Sums of squares for a spin-½ chain of period two with XZZ, YIY, YY and Z terms

Each cell n ∈ ℤ has two spins ½, with Pauli matrices (Xₙ, Yₙ, Zₙ) and (X′ₙ, Y′ₙ, Z′ₙ), and

H = Σₙ [−X′ₙZₙ₊₁Z′ₙ₊₁ − 0.5 Y′ₙY′ₙ₊₁ − YₙY′ₙ + 0.25 Z′ₙ].

Bound the ground-state energy per cell, e, by writing H as a constant plus squares.

Bounds are rounded outwards (lower ones down, upper ones up), but values after ≈ are rounded to the nearest. Gaps come from the printed numbers.

Term by term, e ≥ −2.75. Anticommuting terms do better: (−X′₁Z₂Z′₂ − Y₁Y′₁ + 0.25Z′₁)² = 2.0625, which leaves −0.5Y′₁Y′₂, so e ≥ −√2.0625 − 0.5 ≥ −1.937.

A square A†A has a nonnegative mean, and a Pauli string's lies in [−1, 1]. Write ≃ for equality once summed over translates.
A = 8 + Z′₁ − 4Y₁Y′₁ − 2Y′₁Y′₂ − 4X′₁Z₂Z′₂ has A†A = 101 + 16Z′₁ − 64Y₁Y′₁ − 32Y′₁Y′₂ + 16Y₁Y′₂ − 64X′₁Z₂Z′₂ + 16Z′₁Z₂X′₂.
B = 2Y₁Y′₁ − 3Y′₁Y′₂ + 2X′₁Z₂Z′₂ has B†B = 17 − 12Y₁Y′₂ − 12Z′₁Z₂X′₂.
The summand of H is then ≃ (1/64) A†A + (1/48) B†B − 371/192, so e ≥ −371/192 ≈ −1.9323.

Matrix-product states of bond dimension χ give e ≤ −1.548 (χ = 2), −1.7346 (χ = 4) and −1.7364 (χ = 8 to 32). From its unrounded means, the best has ⟨A†A⟩ = 7.9 and ⟨B†B⟩ = 3.5. With their weights these contribute 0.123 + 0.073 = 0.196, which up to rounding is its excess over −371/192. The best product state found has −1.5156, which puts the correlation energy at about 0.2208. Gaps to −1.7364 below are fractions of that.

A semidefinite program finds the best squares built from all strings, of limited length, in a window of sites (ordered 1, 1′, 2, …), with leftover terms of H bounded by their size:

most factors | most sites spanned | window | strings | e ≥ | gap | time
1 | 1 | 4 | 13 | −2.517 | 354% | 0.02 s
1 | 1 | 12 | 37 | −2.517 | 354% | 0.03 s
2 | 2 | 4 | 40 | −1.928 | 87% | 0.03 s
2 | 2 | 10 | 112 | −1.923 | 85% | 0.2 s
2 | 3 | 6 | 100 | −1.773 | 17% | 0.2 s
3 | 3 | 4 | 112 | −1.928 | 87% | 0.1 s
3 | 3 | 6 | 208 | −1.749 | 5.7% | 1 s
2 | 3 | 10 | 184 | −1.773 | 17% | 1 s
3 | 4 | 6 | 397 | −1.7398 | 1.5% | 4 s

So −1.7398 ≤ e ≤ −1.7364. The lower bound comes from the row (3, 4, 6), by a separate certificate that is not printed. The row (2, 3, 6) falls from −1.773 to −1.813 when the squares may not use ZₙZ′ₙ anywhere, −1.813 without X′ₙ, −1.813 without YₙZ′ₙ, −1.813 without Y′ₙZ′ₙ₊₁, −1.779 without Y′ₙ, −1.777 without X′ₙYₙ₊₁, −1.777 without Z′ₙ and −1.777 without X′ₙZₙ₊₁. Other strings, which it uses no more than these, were not tested.

uncertified mean | best row's optimum | trial state
X′ₙZₙ₊₁Z′ₙ₊₁ | 0.406 | 0.395
Y′ₙY′ₙ₊₁ | 0.818 | 0.820
YₙY′ₙ | 0.894 | 0.901
Z′ₙ | −0.123 | −0.124
YₙY′ₙ₊₁ | 0.728 | 0.736
Z′ₙZₙ₊₁X′ₙ₊₁ | 0.402 | 0.391